Twelve strictly correlated electrons in a dome-shaped cloud

In continuous three-dimensional space, twelve electrons have a density ρ ∝ (1 − r²/4)² for r < 2. Pairs at distance d repel with w = 1/√(d² + 1). V is the least mean repulsion of any plan, a joint distribution of the 12 positions with density ρ.

Bounds on V are rounded outwards (lower ones down, upper ones up), and percentages come from the printed numbers.

A first bound uses only ∫r²ρ = 12·(4/3) = 16. As Σ_{i<j} d² = 12Σ|r_i|² − |Σr_i|², the mean d² of the 66 pairs is at most (2/11)·16 ≈ 2.91, and since w is falling and convex in d², V is at least 66 times w at that d²: V ≥ 33.3.

Upper bounds. The mean number N(r) within r is 1, 2, … at r = 0.551, 0.709, 0.827, 0.929, 1.02, 1.11, 1.19, 1.28, 1.37, 1.48, 1.61. Cut ρ into 2400 thin shells of equal weight, deal them into 200 equally likely configurations, optimize each one's angles and rotate it at random. Placing electrons at N(r) = t, 1 + t, 2 + t, … for 0 < t < 1 gives V ≤ 35.8704, the zigzag t, 2 − t, 2 + t, 4 − t, 4 + t, … gives 35.8540, and annealing the deal gives 35.8526 (9 s).

Lower bounds. Suppose w ≥ g = u(r) + u(r′) + Σ_{l≤L} K_l(r, r′) P_l(cos θ) at all radii and mutual angles θ, where each kernel K_l is positive semidefinite. Summed over all pairs and self-pairs, its term is a sum of squared multipole moments, which average at least those of ρ (zero for l > 0). So V ≥ 11∫ρu + ½∬ρρK₀ − ½Σ∫ρK_l(r, r). A semidefinite program finds g in 20 radial splines, and interval arithmetic checks it everywhere, lowering it slightly where needed. Gaps to the best plan are relative to its repulsion:
L | unknowns | V ≥ | gap | time | g at r = r′ = 1.1
0 | 210 | 28.3303 | 21% | 4 s | 0.414
1 | 420 | 34.7331 | 3.1% | 5 s | 0.540 + 0.174 cos θ
2 | 630 | 35.6131 | 0.67% | 5 s | 0.566 + 0.205 cos θ + 0.053 P₂
3 | 840 | 35.8307 | 0.061% | 9 s | 0.577 + 0.224 cos θ + 0.077 P₂ + 0.020 P₃
4 | 1050 | 35.8436 | 0.025% | 10 s | 0.581 + 0.230 cos θ + 0.085 P₂ + 0.026 P₃ + 0.005 P₄
6 | 1470 | 35.8437 | 0.025% | 15 s | 0.581 + 0.230 cos θ + 0.085 P₂ + 0.026 P₃ + 0.005 P₄
Terms of g under 0.0005 in size are left out.

So 35.8437 ≤ V ≤ 35.8526. What follows is uncertified.

The bound's derivative approximates the Kantorovich potential v = δV/δρ; a trap −v would balance the repulsion. The last three columns are averages over the best plan, for an electron at r and for the count within r:
r | N(r) | ρ | v − v(1.8) | outward force | distance to nearest neighbour | count's variance
0.32 | 0.21 | 1.5 | 2.47 | 0.77 | 0.91 | 0.17
0.46 | 0.60 | 1.4 | 2.34 | 1.1 | 0.94 | 0.24
0.68 | 1.79 | 1.2 | 2.06 | 1.5 | 0.93 | 0.21
0.83 | 3.02 | 1.1 | 1.82 | 1.7 | 0.94 | 0.26
0.95 | 4.23 | 0.94 | 1.60 | 1.9 | 0.99 | 0.37
1.1 | 5.91 | 0.76 | 1.32 | 1.9 | 1.0 | 0.37
1.2 | 7.07 | 0.64 | 1.12 | 2.0 | 1.0 | 0.89
1.3 | 8.21 | 0.52 | 0.926 | 2.0 | 1.1 | 0.40
1.4 | 9.27 | 0.41 | 0.732 | 1.9 | 1.1 | 1.30
1.5 | 10.20 | 0.30 | 0.541 | 1.9 | 1.2 | 1.09
1.7 | 11.50 | 0.12 | 0.174 | 1.8 | 1.3 | 0.25
1.8 | 11.83 | 0.057 | 0 | 1.7 | 1.4 | 0.14

How closely the rounded series for g follow w at r = r′ = 1.1 (rounded and not yet lowered, they can slightly exceed it):
θ | w | L = 1 | L = 2 | L = 4 | L = 6
15° | 0.961 | 0.708 | 0.812 | 0.904 | 0.904
30° | 0.869 | 0.691 | 0.777 | 0.842 | 0.842
45° | 0.765 | 0.663 | 0.724 | 0.758 | 0.758
60° | 0.673 | 0.627 | 0.662 | 0.673 | 0.673
75° | 0.598 | 0.585 | 0.598 | 0.598 | 0.598
90° | 0.541 | 0.540 | 0.540 | 0.540 | 0.540
105° | 0.497 | 0.495 | 0.492 | 0.497 | 0.497
120° | 0.465 | 0.453 | 0.457 | 0.465 | 0.465
150° | 0.426 | 0.389 | 0.422 | 0.427 | 0.427
180° | 0.414 | 0.366 | 0.414 | 0.415 | 0.415

Each program's dual is a relaxed pair distribution. In any plan 12 + 2⟨Σ_{i<j} P_l(cos θ)⟩ is a mean square, but these distributions need to keep it nonnegative only for l ≤ L:
l | L = 1 | L = 2 | L = 4 | L = 6 | plan
1 | 0.2 | 0.1 | 0.03 | 0.03 | 0.1
2 | −50 | 0.9 | 1.2 | 1.2 | 1.3
3 | 29 | −43 | 0.5 | 0.6 | 0.3
4 | 53 | 64 | 1.5 | 1.3 | 2.1
5 | −7 | 6 | 25 | 24 | 23
6 | −16 | 35 | 24 | 25 | 19

Some of the plan's configurations, as radii and angles from the outermost, with their repulsion before rounding:
1.9 at 0°, 1.3 at 113°, 1.3 at 117°, 1.2 at 144°, 1.2 at 144°, 1.1 at 79°, 1.1 at 79°, 1.1 at 78°, 1.1 at 78°, 0.73 at 44°, 0.73 at 45°, 0.25 at 178°: repulsion 36.0
1.8 at 0°, 1.5 at 106°, 1.3 at 84°, 1.3 at 138°, 1.3 at 142°, 1.3 at 79°, 1.0 at 77°, 1.0 at 73°, 0.92 at 129°, 0.77 at 50°, 0.63 at 41°, 0.36 at 150°: repulsion 35.9
1.7 at 0°, 1.5 at 104°, 1.3 at 137°, 1.3 at 84°, 1.3 at 142°, 1.3 at 79°, 1.0 at 77°, 0.98 at 73°, 0.89 at 129°, 0.76 at 49°, 0.61 at 41°, 0.43 at 148°: repulsion 35.9
1.7 at 0°, 1.5 at 110°, 1.5 at 133°, 1.5 at 84°, 1.2 at 145°, 1.1 at 71°, 1.1 at 81°, 1.0 at 72°, 0.86 at 125°, 0.81 at 54°, 0.55 at 40°, 0.49 at 144°: repulsion 35.8
1.6 at 0°, 1.5 at 113°, 1.5 at 136°, 1.5 at 83°, 1.1 at 143°, 1.1 at 71°, 1.1 at 74°, 1.1 at 80°, 0.84 at 124°, 0.83 at 56°, 0.53 at 40°, 0.49 at 140°: repulsion 35.9